Testing the harmonic approximation for a Morse-like well

A particle on the line has H = −d²/dx² + V with V = e^(−3x) − 4e^(−2x) − 16e^(−x) (ħ²/2m = 1). E₀ is its lowest energy. Let C be the estimate of E₀ from the harmonic approximation at the minimum of V. Prove or refute the claim E₀ ≥ C.

Bounds are rounded outwards (lower ones down, upper ones up), and in the proof C is rounded towards E₀. Gaps and percentages come from the rounded numbers as printed.

Put y = e^(−x) > 0, so that y′ = −y and V = y³ − 4y² − 16y.

V has its least value −64 at y = 4, where its second derivative in x is 256. So C = −64 + √128 = 8√2 − 64 > −52.687.

Take ψ = φ = y¹¹ e^(−3y), so that ψ′/φ = 3y − 11. Averaging over the normalized φ², ⟨yⁿ⁺¹⟩/⟨yⁿ⟩ = (n + 22)/6, so ⟨y⟩ = 11/3, ⟨y²⟩ = 253/18 and ⟨y³⟩ = 506/9. Then
  kinetic = ⟨9y² − 66y + 121⟩ = 253/2 − 242 + 121 = 11/2
  potential = ⟨y³ − 4y² − 16y⟩ = 506/9 − 506/9 − 176/3 = −176/3
and E₀ ≤ 11/2 − 176/3 = −319/6 < −53.166. That is less than C, so the claim is false.

A valid lower bound. For real W(x), integrating ‖ψ′ + Wψ‖² by parts gives H = A†A + U, with A = d/dx + W and U = V + W′ − W². As A†A ≥ 0, E₀ ≥ inf U, and a number lies under U if the difference can be written with no negative term. With W = by + a, U = y³ − (b² + 4)y² − (2ab + b + 16)y − a², and inf U is largest near a = 7.50 and b = −2.00. For W = 15/2 − 2y,
  W′ = 2y and W² = 4y² − 30y + 225/4
  U = y³ − 8y² + 16y − 225/4
  U + 225/4 = y³ − 8y² + 16y = y(y − 4)² ≥ 0
so E₀ ≥ −225/4 = −56.25.

So −56.250 ≤ E₀ ≤ −53.166, a gap of 29% of the zero-point energy (10.8). Numerically (uncertified) E₀ ≈ −53.2300. On the same scale the lower bound misses it by 28%, and the upper by 0.59%. C ≈ −52.6863 lies above the numerical E₀ by 5.0% of that scale.